Casimir bounds for Cr₁₅ as a ring of 15 with third-neighbour bonds

All 15 sites are Cr³⁺ (s = 3/2). H = Σ J Sᵢ·Sⱼ over 30 bonds (model values, cm⁻¹):
J = 16 on the path 1–2–…–15, 1–4, 1–13, 1–15, 2–5, 2–14, 3–6, 3–15, 4–7, 5–8, 6–9, 7–10, 8–11, 9–12, 10–13, 11–14, 12–15
Bound E₀, the lowest of its 1.1×10⁹ energies, by splitting H into solvable pieces.

Bounds are rounded outwards (lower ones down, upper ones up). Gaps, the slack and its shares come from the printed numbers.

If H is a sum of pieces, E₀ is at least the sum of their lowest eigenvalues. S(A) sums the spins on the sites A, so S(A)² = Σ s(s+1) + 2Σ Sᵢ·Sⱼ. Two such spins of sizes a and b, coupled to c (written a ⊗ b → c), have S(A)·S(B) = [c(c+1) − a(a+1) − b(b+1)]/2. Images are under the 30 symmetries generated by (1 2)(3 15)(4 14)(5 13)(6 12)(7 11)(8 10) and (1 15 14 13 12 11 10 9 8 7 6 5 4 3 2).

Minimizing each bond, E₀ ≥ −30×16×(3/2)×(3/2 + 1) = −1800. That would need S₁·S(2,4,13,15) = −4×3.75 = −15, below its minimum −10.5.

A star is a site with some of its neighbours. A linear program shares the couplings among stars:
  8 S₁·S(2,4,13,15) ≥ −8×(3/2)×(6 + 1) = −84 [15 images]
Pairs in several pieces get their full J: 2×8 = 16 on 1–2, 1–4 (and pairs equivalent by symmetry). So E₀ ≥ −15×84 = −1260. Bicliques such as S(1,3)·S(2,4,15) gain nothing.

S(A)², S(B)² and S(A)·S(B) commute, so mixed pieces are solvable too, bonded or not:
  −(1/10) S(1,2,3)·S(5,7,8) + (3/40) S(1,2,3)² + (1/40) S(5,7,8)² is least at 1/2 ⊗ 1/2 → 1: −(1/10)×(1/4) + (3/40)×(3/4) + (1/40)×(3/4) = 1/20 [30 images]
  −(1/5) S(1,4,9)·S(5,10,13) + (1/10) S(1,4,9)² + (1/10) S(5,10,13)² is least at 1/2 ⊗ 1/2 → 1: −(1/5)×(1/4) + (1/10)×(3/4) + (1/10)×(3/4) = 1/10 [15 images]
  (39/5) S₁·S(2,4,13,15) + (19/20) S(2,4,13,15)² is least at 3/2 ⊗ 6 → 9/2: (39/5)×(−21/2) + (19/20)×42 = −42 [15 images]
  −(3/20) S(1,4)·S(7,8,10) + (1/8) S(1,4)² + (1/40) S(7,8,10)² is least at 2 ⊗ 9/2 → 13/2: −(3/20)×9 + (1/8)×6 + (1/40)×(99/4) = 3/160 [30 images]
  −6 S₁·S₃ ≥ −6×(3/2)×(3/2) = −27/2 [15 images]
  −(5/2) S₁·S₅ ≥ −(5/2)×(3/2)×(3/2) = −45/8 [15 images]
  (1/10) S₁·S₈ ≥ −(1/10)×(3/2)×(3/2 + 1) = −3/8 [15 images]
Pairs in several pieces get their full J: 2×39/5 + 4×3/20 + 4×1/20 − 2×1/5 = 16 on 1–2; 3×19/10 + 2×3/20 + 4×1/20 − 2×1/10 − 6 = 0 on 1–3; 2×39/5 + 2×1/4 + 2×1/5 + 4×1/20 − 2×1/10 − 2×3/20 − 1/5 = 16 on 1–4; 2×19/10 − 4×1/10 − 2×3/20 − 3×1/5 − 5/2 = 0 on 1–5; 2×1/5 − 4×1/10 = 0 on 1–6; 19/10 − 4×1/10 − 6×3/20 − 3×1/5 = 0 on 1–7; 2×1/5 + 1/10 − 2×1/10 − 2×3/20 = 0 on 1–8 (and pairs equivalent by symmetry). Subtract the squares' s(s+1) terms, (339/4)×(15/4) = 5085/16. So E₀ ≥ 30×1/20 + 15×1/10 − 15×42 + 30×3/160 − 15×27/2 − 15×45/8 − 15×3/8 − 5085/16 = −4947/4.

Any state's mean energy bounds E₀ from above. A collinear state with 2, 4, 6, 8, 10, 12, 14 down frustrates 1–13, 1–15, 2–14, 3–15 and gives −26×36 + 4×36 = −792. In a coupled state Sᵢ acts as gᵢS(A) (projection theorem), with g = 1 at first. Joining A to B adds the energy K times the product S(A)·S(B), where K = Σ J gᵢgⱼ over the bonds between them:
  Align S(2,4,15) to 9/2: g = 1/3.
  Align S(3,5) to 3: g = 1/2.
  Align S(6,8) to 3: g = 1/2.
  Align S(7,9,11) to 9/2: g = 1/3.
  Align S(10,12,14) to 9/2: g = 1/3.
  S₁ with S(2,4,15), 3/2 ⊗ 9/2 → 3: product (12 − 3.75 − 24.75)/2 = −8.25, K = 3×16×(1/3) = 16, energy −132; g scales by (3.75 − 8.25)/12 = −3/8 and 11/8.
  S(10,12,14) with S₁₃, 9/2 ⊗ 3/2 → 3: product (12 − 24.75 − 3.75)/2 = −8.25, K = 3×16×(1/3) = 16, energy −132; g scales by (24.75 − 8.25)/12 = 11/8 and −3/8.
  S(7,9,11) with S(10,12,13,14), 9/2 ⊗ 3 → 3/2: product (3.75 − 24.75 − 12)/2 = −16.5, K = 6×16×(1/3)×(11/24) = 44/3, energy −242; g scales by (24.75 − 16.5)/3.75 = 11/5 and −6/5.
  S(6,8) with S(7,9…14), 3 ⊗ 3/2 → 3/2: product (3.75 − 12 − 3.75)/2 = −6, K = 5×16×(1/2)×(11/15) = 88/3, energy −176; g scales by (12 − 6)/3.75 = 8/5 and −3/5.
  S(1,2,4,15) with S(6…14), 3 ⊗ 3/2 → 9/2: product (24.75 − 12 − 3.75)/2 = 4.5, K = 16×(−3/8)×(−27/100) + 3×16×(33/100)×(11/24) + 16×(−11/25)×(11/24) = 424/75, energy 25.44; g scales by (12 + 4.5)/24.75 = 2/3 and 1/3.
  S(1,2,4,6…15) with S(3,5), 9/2 ⊗ 3 → 3/2: product (3.75 − 24.75 − 12)/2 = −16.5, K = 5×16×(11/36)×(1/2) + 3×16×(4/15)×(1/2) = 838/45, energy −4609/15.
So E₀ ≤ −2×132 − 242 − 176 + 25.44 − 4609/15 = −72287/75, with S = 3/2.

method | certified E₀ | relative gap to −1119.6
30 bonds | ≥ −1800.0 | 61%
+ 165 stars | ≥ −1260.0 | 13%
+ 45 bicliques | ≥ −1260.0 | 13%
135 pieces as above | ≥ −1236.8 | 10%
best mixed pieces found on pairs, ≤ 6 connected sites, stars or bicliques (0.1 s) | ≥ −1226.8 | 9.6%
SDP, ⟨O†O⟩ ≥ 0 for O linear in the spins (7 moments, <0.1 s) | ≥ −1608.5 | 44%
SDP, O quadratic (231 moments, 0.4 s) | ≥ −1140.1 | 1.8%
collinear | ≤ −792.0 | 29%
coupled | ≤ −963.8 | 14%
matrix-product state (80 multiplets kept, S = 1/2, 4 s) | ≤ −1119.6 | 0

Uncertified ⟨Sᵢ·Sⱼ⟩, averaged over images, in the matrix-product state (coupled state in brackets): −2.57 (−2.28) on 1–2, −2.09 (−1.73) on 1–4. The last split's slack, −1119.6 + 1236.75 = 117.15, divides among its pieces by how far their means in that state (from unrounded correlations) exceed their minima:
piece | mean | minimum | share with images
−2.5 S₁·S₅ | −3.6 | −5.625 | 26%
7.8 S₁·S(2,4,13,15) + 0.95 S(2,4,13,15)² | −40.3 | −42 | 22%
−6 S₁·S₃ | −12.1 | −13.5 | 18%
−0.2 S(1,4,9)·S(5,10,13) + 0.1 S(1,4,9)² + 0.1 S(5,10,13)² | 1.08 | 0.1 | 13%
−0.15 S(1,4)·S(7,8,10) + 0.125 S(1,4)² + 0.025 S(7,8,10)² | 0.40 | 3/160 | 10%
−0.1 S(1,2,3)·S(5,7,8) + 0.075 S(1,2,3)² + 0.025 S(5,7,8)² | 0.35 | 0.05 | 8%
0.1 S₁·S₈ | −0.02 | −0.375 | 5%
Rounding makes the shares total 102%.